Finite-size gap criteria for a qutrit chain with a matrix-product ground state

On an infinite chain with the states |0⟩, |1⟩, |2⟩, Ω has amplitudes ⋯A(s₁)A(s₂)⋯, where
A(0) = [[1,0], [0,0]]
A(1) = [[0,0], [1,0]]
A(2) = [[0,1], [1,0]]
In H = Σhᵢ, each h projects 2 adjacent sites on the kernel of their density matrix in Ω. Bound the bulk gap Δ.

All bounds are rounded outwards (lower ones down, upper ones up). The percentage width comes from the printed bounds, as does the percentage after “at least”, which is rounded down.

The entries of A(s₁)A(s₂) give the 2-site states that occur in Ω:
(1,1): |00⟩ + |21⟩ + |22⟩
(1,2): |02⟩
(2,1): |10⟩ + |20⟩
(2,2): |12⟩ + |22⟩
They span 4 of 9 dimensions. Products of length 2 span all 2×2 matrices and 3 sites have exactly 4 zero-energy states. So on any longer stretch those differ only by their end indices, and Ω is the infinite chain's only one. The range of h is the orthogonal complement, spanned by these orthogonal vectors (squared norms in brackets):
φ₁ = |01⟩ (1)
φ₂ = |11⟩ (1)
φ₃ = |00⟩ − |21⟩ (2); φ₄ = |00⟩ + 2|12⟩ + |21⟩ − 2|22⟩ (10)
φ₅ = |10⟩ − |20⟩ (2)

H² is H plus anticommutators, and only those of overlapping terms can be negative. Projectors obey {h₁,h₂} ≥ −c(h₁ + h₂), where c² is the largest eigenvalue x < 1 of h₁h₂. Its distinct blocks with such an x above 0, with the inner products of the unnormalized vectors:
φ₁|2⟩, φ₂|0⟩, φ₃|0⟩, φ₄|0⟩ against |0⟩φ₃, |0⟩φ₄, |1⟩φ₅, |2⟩φ₅: [[0,2,0,0], [0,0,1,0], [1,1,0,−1], [1,1,−2,3]]; (x − 1)(25x³ − 29x² + 10x − 1) = 0; x = 0.616
φ₂|2⟩, φ₃|1⟩, φ₃|2⟩, φ₄|1⟩, φ₄|2⟩, φ₅|0⟩ against |0⟩φ₁, |2⟩φ₂, |1⟩φ₃, |2⟩φ₃, |1⟩φ₄, |2⟩φ₄: [[0,0,0,0,2,0], [1,−1,0,0,0,0], [0,0,0,0,0,−2], [1,1,−2,2,2,−2], [0,0,0,0,−4,6], [0,0,1,−1,1,−1]]; (25x − 2)(25x − 8)(x − 1)³ = 0; x = 8/25
φ₁|0⟩ against |0⟩φ₅: [[1]]; 2x − 1 = 0; x = 1/2
So c ≤ 0.785: H² ≥ (1 − 2c)H has coefficient −0.57 and fails.

Finite-size criteria. Let εₘ be the least nonzero level of m consecutive terms. Here ε₆ ≥ 0.1432, so for weights wⱼ the translates of (Σwⱼhⱼ)² sum to at least ε₆(Σwⱼ)²H/6, by Cauchy–Schwarz. That sum counts the products of terms n apart with weight qₙ = Σwⱼwⱼ₊ₙ. Compared with q₁H², it lacks only products of commuting terms, which are ≥ 0, and h² = h bounds its excess.
Knabe's flat weights: w = (1, 1, 1, 1, 1, 1), q = (6, 5, 4, 3, 2, 1), so 5H² + H ≥ (6²/6)·0.1432H, which is empty unless ε₆ > 1/6.
Gosset and Mozgunov's j(m + 1 − j): w = (3, 5, 6, 6, 5, 3), q = (140, 126, 96, 61, 30, 9), so 126H² + 14H ≥ (28²/6)·0.1432H, and Δ ≥ 0.0373.

The transfer map E(X) = ΣA(s)XA(s)ᵀ is [[1,1], [2,0]] on X₁₁,X₂₂ and [[0,1], [1,0]] on X₁₂,X₂₁. From (x + 1)²(x − 1)(x − 2) = 0 its top eigenvalue is λ = 2, with left eigenvector L = diag(2, 1) and right R = diag(1, 1). The next in modulus is 1, so the correlation length is 1.44.

Upper bound. Superpose, with phases zˣ = e^(ikx), the states in which site x has B in place of A, where B(0) = 0, B(1) = 0, B(2) = 4e₁₂ − e₂₁ in matrix units eᵢⱼ. A term of H feels only the copies with B under it, and each φ with N ≠ 0 contributes:
φ | N = ⟨φ|BA + zAB⟩ | tr(N†LNR)/‖φ‖²
φ₃ | −4e₁₁ | 16
φ₄ | (−4+2z)e₁₁ + 2e₂₂ | 22/5 − (16/5) cos k
φ₅ | e₂₁ | 1/2
The sum 209/10 − (16/5) cos k, over λ²tr(LR) = 12, is the energy per site: 241/120 at k = π. Less their component 7/6 along Ω, copies 0,1,2,3 sites apart overlap by 149/36, −85/36, 85/72, −85/144, and the Fourier sum of all overlaps is the squared norm per site, 163/12. So Δ ≤ 0.148. The single mode Σₓe^(ikx)(Oₓ − ⟨O⟩)Ω with O = |2⟩⟨0| and k = 0 gives 27/100. Optimizing B on 1, 2, 3, 4, 5 sites (8, 24, 72, 216, 648 parameters, 2 s) gives Δ ≤ 0.141, 0.1193, 0.1181, 0.1179, 0.1178 at k = π.

The lower bounds from each length follow, except Knabe's, which is never positive. A semidefinite program also finds a γ for which H² − γH splits into positive m-term pieces and positive distant products, so Δ ≥ γ.
m | largest matrix | εₘ ≥ | Gosset–Mozgunov | unknowns in the program | γ | seconds
2 | 11 | 0.2150 | none | 6 | fails (≈ −0.31) | 0.02
3 | 32 | 0.1980 | none | 82 | 0.0617 | 0.07
4 | 85 | 0.1623 | none | 810 | 0.1097 | 0.5
5 | 244 | 0.1522 | 0.0102 | 7292 | 0.1143 | 70
6 | 663 | 0.1432 | 0.0373 | – | not run | 0.8

So 0.1143 ≤ Δ ≤ 0.1178, a width of 3.0% of the upper bound. The level ε₆ exceeds Δ by at least 21%.

Multiplying A(1) by t and rebuilding h gives these brackets, from γ on 4 terms and B on 4 sites:
t | correlation length | Δ
1/3 | 1.96 | 0.0197 to 0.0218
1/2 | 1.83 | 0.0420 to 0.0460
1 | 1.44 | 0.109 to 0.118
2 | 2.25 | 0.0423 to 0.0426
3 | 3.18 | 0.0141 to 0.0142